Local-energy lower bounds in the Pᵉ sector of charges −2, −1, +5 with masses 2, 1, 2

Particles 1, 2 and 3 have charges −2, −1, +5 and masses 2, 1, 2, and move in continuous space. With ħ = 1,
H = p₁²/4 + p₂²/2 + p₃²/4 − 10/r₁ − 5/r₂ + 2/r₁₂,
where r₁ and r₂ are measured from particle 3 and p₃ = −p₁ − p₂.
The Pᵉ sector has L = 1 and even parity. It has no s orbitals, so its continuum starts at E∞ = −12.5, the 2p energy of the pair (1, 3), whose reduced mass is 1. Bound the bottom E₁ of its spectrum from below without knowing any higher level, with gaps relative to the binding energy B = E∞ − E₁.

Bounds and the final range are rounded outwards (lower ends down, upper ends up). Gaps come from the printed numbers.

Barta's inequality. Every function of the sector with L_z = 1 is A times a function of r₁, r₂, r₁₂, with wⱼ = xⱼ + iyⱼ and A = w₁z₂ − z₁w₂. Take φ = N exp(−S) with N = A, which needn't be normalizable. Writing ψ = φf gives ⟨H⟩ = ∫ |φ|² Σᵢ|∇ᵢf|²/(2mᵢ) + ⟨Hφ/φ⟩, so E₁ is at least the infimum of the local energy Hφ/φ = V + Σᵢ(ΔᵢS − |∇ᵢS|² + 2∇ᵢS·∇ᵢN/N)/(2mᵢ), as the kinetic energy annihilates N. The poles of the potential V cancel if S's slope in each distance is exactly that pair's reduced mass times its attraction, divided by 1 plus the order of N's zero where that pair meets, here 1 × 10/2, (2/3) × 5/2 and −(2/3) × 2/2. That gives S₀ = 5r₁ + (5/3)r₂ − (2/3)r₁₂ and, with θᵢ the angle at particle i,
Hφ/φ = −179/12 + (5/3) cos θ₁ + (10/9) cos θ₂ − (25/6) cos θ₃.
This is least on a straight line, since a stationary triangle would need all three cosines' coefficients to share a strict sign. With particle 1, 2 or 3 in the middle it is −707/36, −667/36 or −287/36, so E₁ ≥ −707/36. Dropping the repulsion and p₃² gives −28.125, which is worse. From above, 140 Hylleraas terms give E₁ ≤ −13.40106, which sets the scale B ≈ 0.9011.

Cubic corrections. Take S = S₀ + P/(ℓ² + r₁² + r₂²) with ℓ = 0.5, where the cubic P leaves those slopes unchanged wherever two particles meet. Hφ/φ is concave in P, so the best P solves a convex problem. Its terms were dropped one at a time, always the one least missed on a sample of triangles. The table admits them in the reverse order, and gives the best bound so far:
term added | E₁ ≥ | gap/B
r₁² | −707/36 | 6.9
r₂(r₁² − r₁₂²) | −19.45 | 6.7
[r₁r₂(r₁ + r₂ − r₁₂) + r₁₂(r₁² + r₂²)/2] | −19.41 | 6.7
r₁³ | −17.45 | 4.5
r₁(r₂² − r₁₂²) | −15.66 | 2.5
r₂³ | −15.62 | 2.5
r₁₂³ | −14.46 | 1.2
r₂² | −14.024 | 0.69
r₁₂² | −14.024 | 0.69
r₁₂(r₁² − r₂²) | −14.024 | 0.69
With all the terms, ℓ = 1 gives −14.08, ℓ = 3 gives −14.98 and ℓ = 8 gives −17.02.

Certificates. Clearing denominators turns Hφ/φ − E into a polynomial of degree 11, and its Bernstein coefficients are checked to be nonnegative on boxes of size and shape that cover all triangles, however large. With P's coefficients rounded, which can cost a little,
P = 0.46r₁² − 1.7r₁³ − 0.77r₂(r₁² − r₁₂²) + 0.69[r₁r₂(r₁ + r₂ − r₁₂) + r₁₂(r₁² + r₂²)/2] proves E₁ ≥ −17.55;
P = 0.63r₁² − 1.9r₁³ − 0.042r₂³ − 0.72r₁(r₂² − r₁₂²) − 0.51r₂(r₁² − r₁₂²) + 0.78[r₁r₂(r₁ + r₂ − r₁₂) + r₁₂(r₁² + r₂²)/2] proves E₁ ≥ −15.63;
P = 0.994r₁² + 0.544r₂² − 1.44r₁³ − 0.568r₂³ − 0.242r₁₂³ − 0.616r₁(r₂² − r₁₂²) − 0.838r₂(r₁² − r₁₂²) + 0.797[r₁r₂(r₁ + r₂ − r₁₂) + r₁₂(r₁² + r₂²)/2] proves E₁ ≥ −14.053. On a few triangles, the local energy of S₀ compares as follows with that for the last P, whose three parts use the unrounded slopes:
r₁, r₂, r₁₂ | Hφ/φ for S₀ | S's three slopes | V | terms linear in S | quadratic term | Hφ/φ
0.2, 0.4, 0.2 | −19.64 | 5.33, 1.82, −0.288 | −52.500 | 62.154 | −21.858 | −12.204
0.2, 0.4, 0.4 | −14.57 | 5.33, 1.94, −0.0744 | −57.50 | 66.41 | −18.18 | −9.27
0.2, 0.4, 0.6 | −7.97 | 5.42, 2.16, 0.0104 | −59.1667 | 70.2431 | −12.3907 | −1.3143
0.2, 1, 1.2 | −7.97 | 5.08, 1.20, 0.509 | −53.33 | 55.17 | −13.04 | −11.20
0.4, 0.2, 0.2 | −18.53 | 4.95, 1.85, −0.328 | −40.000 | 46.514 | −19.256 | −12.742
0.4, 2, 2 | −14.08 | 4.92, 0.831, 0.650 | −26.50 | 26.55 | −13.81 | −13.76
1, 0.4, 0.8 | −16.43 | 3.68, 1.88, 0.185 | −20.00 | 22.08 | −11.87 | −9.79
1.2, 1.6, 2 | −13.03 | 3.94, 1.26, 0.623 | −10.46 | 9.07 | −10.59 | −11.98

What holds the cubic bound down at ℓ = 0.5. The dual optimum (uncertified) is a distribution over the triangles where Hφ/φ is least. Each row merges nearby triangles and shows the heaviest:
weight | r₁, r₂, r₁₂
67% | 0.46, 1.04, 1.20
16% | infinitely large, as 1.00 : 1.00 : ≈ 0 (flat)
10% | ≈ 0, 1.87, 1.87 (flat)
6% | 0.373, 0.428, 0.055 (flat)
1% | all others

Higher degrees. Take S = S₀ + P/(ℓ² + r₁² + r₂²)ⁿ, with P of degree 2n + 1 and ℓ from a coarse scan:
n | coefficients | ℓ | E₁ ≥ | gap/B | seconds
1 | 10 | 0.5 | −14.024 | 0.69 | 1
2 | 40 | 0.5 | −13.4379 | 0.041 | 8
3 | 98 | 0.5 | −13.40506 | 0.0044 | 100
So −13.40506 ≤ E₁ ≤ −13.40106. The binding energy lies between 0.90106 and 0.90506.